Finite-size gap criteria for an AKLT chain with biaxial anisotropy

On an infinite chain with the Cartesian spin-1 states |x⟩, |y⟩, |z⟩, Ω has amplitudes ⋯A(s₁)A(s₂)⋯, where
A(x) = [[0,3], [3,0]]
A(y) = [[0,4], [−4,0]]
A(z) = [[5,0], [0,−5]]
In H = Σhᵢ, each h projects 2 adjacent sites on the kernel of their density matrix in Ω. Bound the bulk gap Δ.

All bounds are rounded outwards (lower ones down, upper ones up). The percentage width comes from the printed bounds, as does the percentage after “at least”, which is rounded down.

The entries of A(s₁)A(s₂) give the 2-site states that occur in Ω:
(1,1): 9|xx⟩ − 12|xy⟩ + 12|yx⟩ − 16|yy⟩ + 25|zz⟩
(1,2): −15|xz⟩ − 20|yz⟩ + 15|zx⟩ + 20|zy⟩
(2,1): 15|xz⟩ − 20|yz⟩ − 15|zx⟩ + 20|zy⟩
(2,2): 9|xx⟩ + 12|xy⟩ − 12|yx⟩ − 16|yy⟩ + 25|zz⟩
They span 4 of 9 dimensions. Products of length 2 span all 2×2 matrices and 3 sites have exactly 4 zero-energy states. So on any longer stretch those differ only by their end indices, and Ω is the infinite chain's only one. The range of h is the orthogonal complement, spanned by these orthogonal vectors (squared norms in brackets):
φ₁ = |xx⟩ − |yy⟩ − |zz⟩ (3); φ₂ = 41|xx⟩ + 34|yy⟩ + 7|zz⟩ (2886)
φ₃ = |xy⟩ + |yx⟩ (2)
φ₄ = |xz⟩ + |zx⟩ (2)
φ₅ = |yz⟩ + |zy⟩ (2)

H² is H plus anticommutators, and only those of overlapping terms can be negative. Projectors obey {h₁,h₂} ≥ −c(h₁ + h₂), where c² is the largest eigenvalue x < 1 of h₁h₂. Its distinct blocks with such an x above 0, with the inner products of the unnormalized vectors:
φ₁|x⟩, φ₂|x⟩, φ₃|y⟩, φ₄|z⟩ against |x⟩φ₁, |x⟩φ₂, |y⟩φ₃, |z⟩φ₄: [[1,41,−1,−1], [41,1681,34,7], [−1,34,1,0], [−1,7,0,1]]; (231361x − 40000)(4x − 1)(x − 1)² = 0; x = 1/4
φ₁|y⟩, φ₂|y⟩, φ₃|x⟩, φ₅|z⟩ against |y⟩φ₁, |y⟩φ₂, |x⟩φ₃, |z⟩φ₅: [[1,−34,1,−1], [−34,1156,41,7], [1,41,1,0], [−1,7,0,1]]; (925444x − 50625)(4x − 1)(x − 1)² = 0; x = 1/4
φ₁|z⟩, φ₂|z⟩, φ₄|x⟩, φ₅|y⟩ against |z⟩φ₁, |z⟩φ₂, |x⟩φ₄, |y⟩φ₅: [[1,−7,1,−1], [−7,49,41,34], [1,41,1,0], [−1,34,0,1]]; (231361x − 5184)(4x − 1)(x − 1)² = 0; x = 1/4
φ₃|z⟩, φ₄|y⟩, φ₅|x⟩ against |z⟩φ₃, |y⟩φ₄, |x⟩φ₅: [[0,1,1], [1,0,1], [1,1,0]]; (4x − 1)²(x − 1) = 0; x = 1/4
So c ≤ 1/2: H² ≥ (1 − 2c)H just fails.

Finite-size criteria. Let εₘ be the least nonzero level of m consecutive terms. Here ε₆ ≥ 0.1768, so for weights wⱼ the translates of (Σwⱼhⱼ)² sum to at least ε₆(Σwⱼ)²H/6, by Cauchy–Schwarz. That sum counts the products of terms n apart with weight qₙ = Σwⱼwⱼ₊ₙ. Compared with q₁H², it lacks only products of commuting terms, which are ≥ 0, and h² = h bounds its excess.
Knabe's flat weights: w = (1, 1, 1, 1, 1, 1), q = (6, 5, 4, 3, 2, 1), so 5H² + H ≥ (6²/6)·0.1768H, and Δ ≥ 0.0121.
Gosset and Mozgunov's j(m + 1 − j): w = (3, 5, 6, 6, 5, 3), q = (140, 126, 96, 61, 30, 9), so 126H² + 14H ≥ (28²/6)·0.1768H, and Δ ≥ 0.0722.

The transfer map E(X) = ΣA(s)XA(s)ᵀ is [[25,25], [25,25]] on X₁₁,X₂₂ and [[−25,−7], [−7,−25]] on X₁₂,X₂₁. From (x + 32)(x + 18)x(x − 50) = 0 its top eigenvalue is λ = 50, with left eigenvector L = diag(1, 1) and right R = diag(1, 1). The next in modulus is −32, so the correlation length is 2.24.

Upper bound. Superpose, with phases zˣ = e^(ikx), the states in which site x has B in place of A, where B(x) = 0, B(y) = 3e₁₁, B(z) = 2e₁₂ − 2e₂₁ in matrix units eᵢⱼ. A term of H feels only the copies with B under it, and each φ contributes:
φ | N = ⟨φ|BA + zAB⟩ | tr(N†LNR)/‖φ‖²
φ₁ | (−2−10z)e₁₂ + (10+2z)e₂₁ | 208/3 + (80/3) cos k
φ₂ | (338+70z)e₁₂ + (−70−338z)e₂₁ | 82.57 + (3640/111) cos k
φ₃ | 9e₁₂ + 9ze₂₁ | 81
φ₄ | (6−6z)e₁₁ + (−6+6z)e₂₂ | 72 − 72 cos k
φ₅ | (7+7z)e₁₁ + (−8−8z)e₂₂ | 113 + 113 cos k
The sum 417.9 + (3717/37) cos k, over λ²tr(LR) = 5000, is the energy per site: 0.06349 at k = π. Copies 0,1,2,3 sites apart overlap by 17/100, −11/125, 0.0604, −0.0401, and the Fourier sum of all overlaps is the squared norm per site, 1249/1800. So Δ ≤ 0.0915. The single mode Σₓe^(ikx)(Oₓ − ⟨O⟩)Ω with O = |z⟩⟨y| and k = π gives 0.281. Optimizing B on 1, 2, 3, 4, 5 sites (8, 24, 72, 216, 648 parameters, 2 s) gives Δ ≤ 0.0908, 0.09007, 0.09002, 0.09001, 0.09001 at k = π.

The lower bounds from each length follow. A semidefinite program also finds a γ for which H² − γH splits into positive m-term pieces and positive distant products, so Δ ≥ γ.
m | largest matrix | εₘ ≥ | Knabe | Gosset–Mozgunov | unknowns in the program | γ | seconds
2 | 7 | 1/2 | none | none | 6 | none | 0.01
3 | 21 | 0.3373 | 0.00595 | 0.0518 | 78 | 0.0764 | 0.05
4 | 61 | 0.2549 | 0.00653 | 0.0653 | 780 | 0.0877 | 0.5
5 | 183 | 0.2068 | 0.0085 | 0.0699 | 7260 | 0.08955 | 53
6 | 547 | 0.1768 | 0.0121 | 0.0722 | – | not run | 0.6

So 0.08955 ≤ Δ ≤ 0.09001, a width of 0.51% of the upper bound. The level ε₆ exceeds Δ by at least 96%.

Multiplying A(x) by t and rebuilding h gives these brackets, from γ on 4 terms and B on 4 sites:
t | correlation length | Δ
1/3 | 20.5 | 0.00113 to 0.00119
1/2 | 9.10 | 0.00575 to 0.00601
1 | 2.24 | 0.0877 to 0.0901
2 | 1.86 | 0.122 to 0.125
3 | 3.29 | 0.0358 to 0.0442